A sum of squares for the XXZ model on an infinite chain

Each site has a spin ½ with Pauli matrices X, Y, Z, and a string is a product of these. H is the sum of h over all shifts of the site numbers. Enclose the ground-state energy per site, e₀, for
  (a) h = 2X₁X₂ + 2Y₁Y₂ − Z₁Z₂
  (b) h = 4X₁X₂ + 4Y₁Y₂ − 3Z₁Z₂

Bounds are rounded outwards (lower ones down, upper ones up). Percentages come from the rounded numbers as printed.

(a) Giving each term its own lowest eigenvalue, e₀ ≥ −5. The aim is to write the energy as a constant plus squares A†A, whose means cannot be negative. H is unchanged by shifts. Average the ground state over them, and write ≃ between operators that then have equal means. In A†A, two strings with real coefficients leave a cross term only if they commute, and a relative factor i reverses that. Take
  A₁ = 4X₁X₂ + 2iY₁Z₂X₃ + 4iZ₁Y₂X₃ + 2iX₁Z₂Y₃ + 4X₁X₃ + Y₁Y₃
    A₁†A₁ = 57 + 16Y₂Y₃ + 32X₂X₃ + 16X₁X₂ − 12Z₁Z₂ − 12Z₂Z₃ + 32Y₁Y₂ ≃ 57 + 48Y₁Y₂ + 48X₁X₂ − 24Z₁Z₂
Let W = A₁†A₁, and compare it with the energy term by term:
operator | coefficient in W | in 24h
X₁X₂ | 48 | 48
Y₁Y₂ | 48 | 48
Z₁Z₂ | −24 | −24
1 | 57 | 0
So 24h ≃ W − 57. As ⟨W⟩ ≥ 0, e₀ ≥ −19/8 = −2.375.

For an upper bound, take the state (unnormalized, with Z = 1 on ↑), repeated every two sites:
  3|↑↑⟩ − 4|↑↓⟩ + 4|↓↑⟩ − 3|↓↓⟩ on sites 1 and 2, with ⟨X₁⟩ = 24/25, ⟨Y₁⟩ = ⟨Z₁⟩ = ⟨Y₂⟩ = ⟨Z₂⟩ = 0, ⟨X₂⟩ = −24/25, ⟨X₁X₂⟩ = −1, ⟨Y₁Y₂⟩ = ⟨Z₁Z₂⟩ = −7/25
A term's mean is the product of its parts' means in the blocks. The terms of h and of its shift by 1 give e₀ ≤ [2·(−1) + 2·(−7/25) + 7/25 + 2·(−24/25)·(24/25)]/2 = −2.0616.

Hence −2.375 ≤ e₀ ≤ −2.0616, a gap of 15% of the trial energy's depth below the spectrum's mean (at 0). A ring of 12 sites gives −2.215 (uncertified).

(b) Term by term, e₀ ≥ −11. Average as before. Take
  A₁ = 7Z₂Z₃ + 4iY₁Z₂X₃ + 7iZ₁Y₂X₃ − 7iY₁X₂Z₃ + 4iX₁Y₂Z₃ − 9Z₁Z₃
    A₁†A₁ = 260 + 170Y₁Y₂ + 238X₁X₂ − 182Z₁Z₂ + 70Y₂Y₃ ≃ 260 + 240Y₁Y₂ + 238X₁X₂ − 182Z₁Z₂
Let W = A₁†A₁:
operator | in W | in 60h
X₁X₂ | 238 | 240
Y₁Y₂ | 240 | 240
Z₁Z₂ | −182 | −180
1 | 260 | 0
So 60h ≃ W − 260 + 2X₁X₂ + 2Z₁Z₂. As ⟨W⟩ ≥ 0 and no string's mean exceeds 1 in size, e₀ ≥ (−260 − 2 − 2)/60 = −22/5 = −4.4.

For an upper bound, take the state, repeated every two sites:
  6|↑↑⟩ − 7|↑↓⟩ + 7|↓↑⟩ − 6|↓↓⟩ on sites 1 and 2, with ⟨X₁⟩ = 84/85, ⟨Y₁⟩ = ⟨Z₁⟩ = ⟨Y₂⟩ = ⟨Z₂⟩ = 0, ⟨X₂⟩ = −84/85, ⟨X₁X₂⟩ = −1, ⟨Y₁Y₂⟩ = ⟨Z₁Z₂⟩ = −13/85
The terms of h and of its shift by 1 give e₀ ≤ [4·(−1) + 4·(−13/85) − 3·(−13/85) + 4·(−84/85)·(84/85)]/2 ≤ −4.0296.

Hence −4.4 ≤ e₀ ≤ −4.0296, a gap of 9.2% of the trial energy's depth below the spectrum's mean (at 0). A ring of 12 sites gives −4.166.